The lowest energy per electron in the attractive Hubbard model on a two-dimensional net with four-rings, 12-rings and six sites per cell

Spin-½ electrons move on an infinite two-dimensional lattice with sites A, B, C, D, E and F in each cell. Each cell's bonds, with the far end's cell offset in brackets, are of four types:
  α: A–D, C–E
  β: B–D, B–E, D–F, E–F
  γ: A–C(1,0)
  δ: D–E(0,1)
Coordination numbers are 2 for A, B, C and F, and 4 for D and E.

  H = −Σ_bonds t T_ij + Σ_sites U d_i,

with T_ij = Σ_σ (c†_iσ c_jσ + h.c.), n_i = n_i↑ + n_i↓ and d_i = n_i↑ n_i↓. Here t = 1 and U = −2. What is the least x = x_c for which H + xN ≥ 0 at every electron number N? Then −x_c is the infimum of the energy per electron.

Bounds are rounded outwards (lower ones down, upper ones up), and Lanczos's values of Δ up; a tiny safety margin can shift even round values. Percentages come from the printed bounds.

A lower bound on x_c. A pair of energy Δ shows that x_c ≥ −Δ/2. At wave vector k the one-electron levels solve ε⁶ − 8ε⁴ + (4 cos k₂)ε³ + (10 − 2 cos(k₁ − k₂))ε² + (4 cos k₁ − 4 cos k₂)ε = 0. Apply c†_A↑ c†_A↓ + 2 c†_B↑ c†_B↓ + c†_C↑ c†_C↓ + 4 c†_D↑ c†_D↓ + 4 c†_E↑ c†_E↓ + 2 c†_F↑ c†_F↓, summed over the cells R with phase exp(ik·R) at k = (0, 0), to the empty lattice. Lanczos's recursion from this state has the diagonal elements −2, 0, −2/883, ≈0.018607, ≈−0.050985 and squared couplings 262/21, 30022/2751, ≈6.6938, ≈9.0285. Numbers marked ≈ are rounded from exact fractions, which the later steps use. Two vectors give Δ = −1 − √(1 + 262/21) ≤ −4.6709, and further ones −5.5209, −5.7325 and −5.8247.
A larger basis has every configuration, up to translation, that H reaches in a few steps from a pair within one site. With 138 of them, the lowest Δ is about −5.832 at k = (0, 0), −5.694 at (0, π/2), −5.327 at (0, π), −5.571 at (2π/3, −2π/3), −5.813 at (π, 0), −5.680 at (π, π/2) and −5.333 at (π, π). At k = (0, 0) the proved bounds are:
steps | configurations | x_c is at least
1 | 22 | 2.3370
2 | 50 | 2.7635
3 | 90 | 2.8736
4 | 138 | 2.9158
6 | 306 | 2.9462
9 | 644 | 2.9578
10 | 794 | 2.9591
One electron at k = (0, 0) has energy at most −2.9032, so x_c ≥ 2.9032, which is no better.

An upper bound. Spread the terms of one cell of H + xN over equivalent places in a cluster operator h, or in several (I, II, …). The whole is then a positive sum of symmetric copies of these, so if the empty state is lowest in each, it is an exact ground state. The table has the least x for which this was proved, with each type of term's total shared equally and with the shares optimized. In equal sharing, each of several clusters counts once for every symmetric copy that it has per cell. The equivalent sites are A ~ C, B ~ F and D ~ E. Sites are named by position, so B10 is site B of cell (1,0).
row | sites | bonds | equal weights | optimized | excess over 2.9591 | seconds
(a) | B00 D00; A00 C10; A00 D00; D00 E01 | 1β; 1γ; 1α; 1δ | 4.532 | 3.394 | 15% | 0.1
(b) | A00 B00 D00; A00 D00 C10; A00 D00 E01 | 1α 1β; 1α 1γ; 1α 1δ | 3.893 | 3.337 | 13% | 0.3
(c) | A00 D00 C10; B00 D00 E01 | 1α 1γ; 1β 1δ | 3.893 | 3.272 | 11% | 0.1
(d) | A00 B00 D00 E01; A00 B00 D00 C10 | 1α 1β 1δ; 1α 1β 1γ | 3.658 | 3.235 | 9.3% | 0.2
(e) | A00 B00 D00 C10; A00 D00 E01 C10 | 1α 1β 1γ; 1α 1γ 1δ | 3.738 | 3.313 | 12% | 0.2
(f) | A00 B00 D00 E01 C10 | 1α 1β 1γ 1δ | 4.066 | 3.221 | 8.9% | 0.1
(g) | A00 B00 D00 F00 E01 C10 | 1α 2β 1γ 1δ | 4.011 | 3.176 | 7.3% | 0.2
(h) | A00 B00 D00 E00 F00 E01 C10 | 1α 4β 1γ 1δ | 3.916 | 3.126 | 5.6% | 0.7

Row (a), with sites numbered from 1 as listed, has bonds β 12 in I, γ 12 in II, α 12 in III and δ 12 in IV. At x = 3.4, take
  h on I = −4 T_12 − 4 d_1 − 0.53 d_2 + 6.8 n_1 + 2.826 n_2.
  h on II = −T_12 + 2.007(n_1 + n_2)/2.
  h on III = −2 T_12 − 4 d_1 + 0.239 d_2 + 4.793 n_1 + 0.839 n_2.
  h on IV = −T_12 − 3.709(d_1 + d_2)/2 + 3.135(n_1 + n_2)/2.
With 1, 2, … electrons the lowest levels are all positive: about 0.35, 0.02, 8.17, 14.72 on I; 0.004, 0.007, 2.01, 4.01 on II; 0.004, 0.008, 4.56, 7.50 on III; 0.57, 0.003, 1.85, 2.56 on IV. So x_c ≤ 3.4. The table's 3.394 has a separate certificate, not shown, with less rounded coefficients.

Row (b) has bonds α 13, β 23 in I, α 12, γ 13 in II and α 12, δ 23 in III. At x = 3.34, take
  h on I = −0.12 T_13 − 4 T_23 + 0.318 d_1 − 4 d_2 − 0.383 d_3 + 0.033 n_1 + 6.68 n_2 + 2.873 n_3.
  h on II = −0.057 T_12 − T_13 − 0.277 d_1 − 0.126 d_3 + 0.009 d_2 + 1.178 n_1 + 1.017 n_3 + 0.018 n_2.
  h on III = −1.823 T_12 − T_23 − 3.915 d_1 − 4.247 d_2 + 0.621 d_3 + 4.452 n_1 + 3.412 n_2 + 0.377 n_3.
The levels are all positive: about 0.003, 0.008, 0.08, 0.45, 8.52, 15.11 on I; 0.001, 0.003, 0.08, 0.13, 2.14, 4.03 on II; 0.002, 0.003, 1.19, 2.47, 6.81, 8.94 on III. So x_c ≤ 3.34. The table's 3.337 has a separate certificate.

Row (d) has bonds α 13, β 23, δ 34 in I and α 13, β 23, γ 14 in II. At x = 3.24, take
  h on I = −1.962 T_13 − 4 T_23 − T_34 − 3.786 d_1 − 4 d_2 − 4.778 d_3 + 0.771 d_4 + 4.362 n_1 + 6.475 n_2 + 6.095 n_3 + 0.369 n_4.
  h on II = −0.038 T_13 − T_14 − 0.145 d_1 − 0.069 d_4 + 0.007 d_3 + 1.106 n_1 + 1.012 n_4 + 0.005 n_2 + 0.016 n_3.
The levels are all positive: about 0.003, 0.008, 1.01, 2.36, 6.11, 7.91, 16.48, 22.81 on I; 0.003, 0.006, 0.01, 0.02, 0.07, 0.11, 2.12, 4.07 on II. So x_c ≤ 3.24. The table's 3.235 has a separate certificate.

Row (g) has bonds α 13, β 23 34, γ 16, δ 35. At x = 3.18, take
  h = −2 T_13 − 4(T_23 + T_34)/2 − T_16 − T_35 − 3.832 d_1 − 0.168 d_6 − 4(d_2 + d_4)/2 − 3.814 d_3 − 0.186 d_5 + 5.559 n_1 + 0.801 n_6 + 6.36(n_2 + n_4)/2 + 5.519 n_3 + 0.841 n_5.
The levels are all positive: about 0.20, 0.008, 0.61, 1.09, 2.27, 3.23, 5.86, 7.44, 11.61, 14.23, 20.99, 26.16. So x_c ≤ 3.18. The table's 3.176 has a separate certificate.

Row (h) is best, and equal weights reach only 3.658. Result: 2.9591 ≤ x_c ≤ 3.126. So no larger complex can lie more than 0.1669 per electron below the best of the trial states. The upper bound comes from row (h), by a separate certificate that is not shown.